Barta bounds for the even (0,0) level of charges 2 and −1 in a plane at R = 0.6

An electron in ℝ² has H = −½Δ − 2/r_A + 1/r_B in atomic units, with A and B fixed 0.6 apart. With ξ = (r_A+r_B)/0.6 and η = (r_B−r_A)/0.6, the even (0,0) state is f(ξ)g(η), where f has no node and g has no node. We enclose its energy E without any integral.

Bounds are rounded outwards (lower ones down, upper ones up). Gaps come from the printed bounds.

For E = −(50/9)p², 2r_Ar_B(H−E) acts on fg as the sum of
X = −(ξ²−1)∂² − ξ∂ + p²(ξ²−1) − 0.6ξ and Y = −(1−η²)∂² + η∂ + p²(1−η²) − 1.8η.
X's lowest eigenvalue α and Y's lowest β grow with p and cancel at this level, so α + β ≥ 0 at some p proves E ≥ −(50/9)p². By Barta's inequality they lie within the ranges of Xf/f and Yg/g for positive trial functions.

From below, take p = 1.064, t = (ξ−1)/(ξ+1) in [0,1), and f = (ξ+1)^(−0.218) e^(−1.064ξ)h(t). Then Xf/f has the term (2.128×0.282 − 0.6)ξ ≥ 0.000096, and the rest is 0.5729 − 0.1565t − [t(1−t)²h″ + (0.5 − 6.692t + 1.936t²)h′]/h. Put h = exp(∫v dt) with v = 0.025 + 0.009t. That makes the rest
0.5604 − 0.0033t + 0.0306t² − 0.0262t³ − 0.0003t⁴ − (8×10⁻⁵)t⁵,
whose turning and end values are 0.5604 at t = 0, 0.5603 at 0.06, 0.5640 at 0.71 and 0.5611 at 1. Adding the ξ term's 0.000096, α ≥ 0.560.
Put g = exp(∫v dη) with v = 1.392 − 0.248η + 0.134η² − 0.037η³. Then Yg/g = 1.1321 − 1.8η − 1.1321η² − (1−η²)(1.6897 − 0.4224η + 0.3236η² − 0.1695η³ + 0.0363η⁴ − 0.0099η⁵ + 0.0014η⁶) + η(1.392 − 0.248η + 0.134η² − 0.037η³)
= −0.5576 + 0.0144η − 0.0140η² − 0.1190η³ + 0.2503η⁴ − 0.1596η⁵ + 0.0349η⁶ − 0.0099η⁷ + 0.0014η⁸,
whose turning and end values are −0.0110 at η = −1, −0.5596 at −0.19, −0.5558 at 0.22, −0.5585 at 0.71, −0.5582 at 0.88 and −0.5590 at 1. So β ≥ −0.560, α + β ≥ 0, and E ≥ −(50/9)(1.064)² ≥ −6.290. Here and below, coefficients are shown rounded, but each step and value uses the exact ones.

From above, take p = 1.057, and f = (ξ+1)^(−0.217) e^(−1.057ξ)h(t). Then Xf/f has the term (2.114×0.283 − 0.6)ξ ≤ −0.001738, and the rest is 0.5672 − 0.1556t − [t(1−t)²h″ + (0.5 − 6.662t + 1.934t²)h′]/h. Put h = exp(∫v dt) with v = 0.025 + 0.006t. That makes the rest
0.5547 + 0.0013t + 0.0046t² − 0.0177t³ − 0.0002t⁴ − (4×10⁻⁵)t⁵,
whose turning and end values are 0.5547 at t = 0, 0.5551 at 0.27 and 0.5427 at 1. Adding the ξ term's −0.001738, α ≤ 0.554.
Put g = exp(∫v dη) with v = 1.462 − 0.435η + 0.337η² − 0.12η³. Then Yg/g = 1.1172 − 1.8η − 1.1172η² − (1−η²)(1.7024 − 0.5979η + 0.8146η² − 0.6441η³ + 0.2180η⁴ − 0.0809η⁵ + 0.0144η⁶) + η(1.462 − 0.435η + 0.337η² − 0.12η³)
= −0.5852 + 0.2599η − 0.6644η² + 0.3831η³ + 0.4766η⁴ − 0.5632η⁵ + 0.2036η⁶ − 0.0809η⁷ + 0.0144η⁸,
whose turning and end values are −0.5540 at η = −1, −0.9852 at −0.72, −0.5540 at 0.29, −0.5603 at 0.62, −0.5541 at 0.93 and −0.5560 at 1. So β ≤ −0.554, α + β ≤ 0, and E ≤ −(50/9)(1.057)² ≤ −6.206.

At p = 1.064, α's floor 0.560 becomes 0.45 without the coefficient 0.025 and 0.522 without the coefficient 0.009. At p = 1.064, β's floor −0.560 becomes −1.96 without the coefficient 1.392, −0.96 without the coefficient −0.248, −0.70 without the coefficient 0.134 and −0.595 without the coefficient −0.037.

Tuning p and the polynomials in the two exponents, of the listed degrees in t and η, gives these bounds on E. It starts from a fit to the finite-difference results below. The slack is how far the floors lie under α and β at the true p.
degrees | lower | upper | gap/(−E) | slack under α, β | time
0, 0 | −36.1 | none | – | 0.1, 1 | 4 ms
0, 1 | −7.65 | −1.96 | 91% | 0.1, 0.04 | 30 ms
1, 2 | −6.37 | −5.43 | 15% | 0.004, 0.01 | 60 ms
1, 3 | −6.33 | −6.08 | 4.0% | 0.004, 0.005 | 60 ms
2, 4 | −6.279 | −6.215 | 1.0% | 0.0002, 0.002 | 70 ms
3, 6 | −6.2668 | −6.2580 | 0.14% | 1×10⁻⁵, 0.0005 | 90 ms
4, 8 | −6.2642 | −6.2625 | 0.027% | <10⁻⁶, 0.0001 | 0.1 s

Finite differences, uncertified, give E ≈ −6.26337 and α = −β ≈ 0.5581. At degree 4, the best Yg/g touches its floor at −0.19 (weight 0.06), 0.70 (weight 0.48) and 1.00 (weight 0.46), the weights being the Lagrange multipliers of the search for the highest floor. As a distribution these have ⟨η⟩ = 0.78 and ⟨η²⟩ = 0.70, against the true 0.78 and 0.70.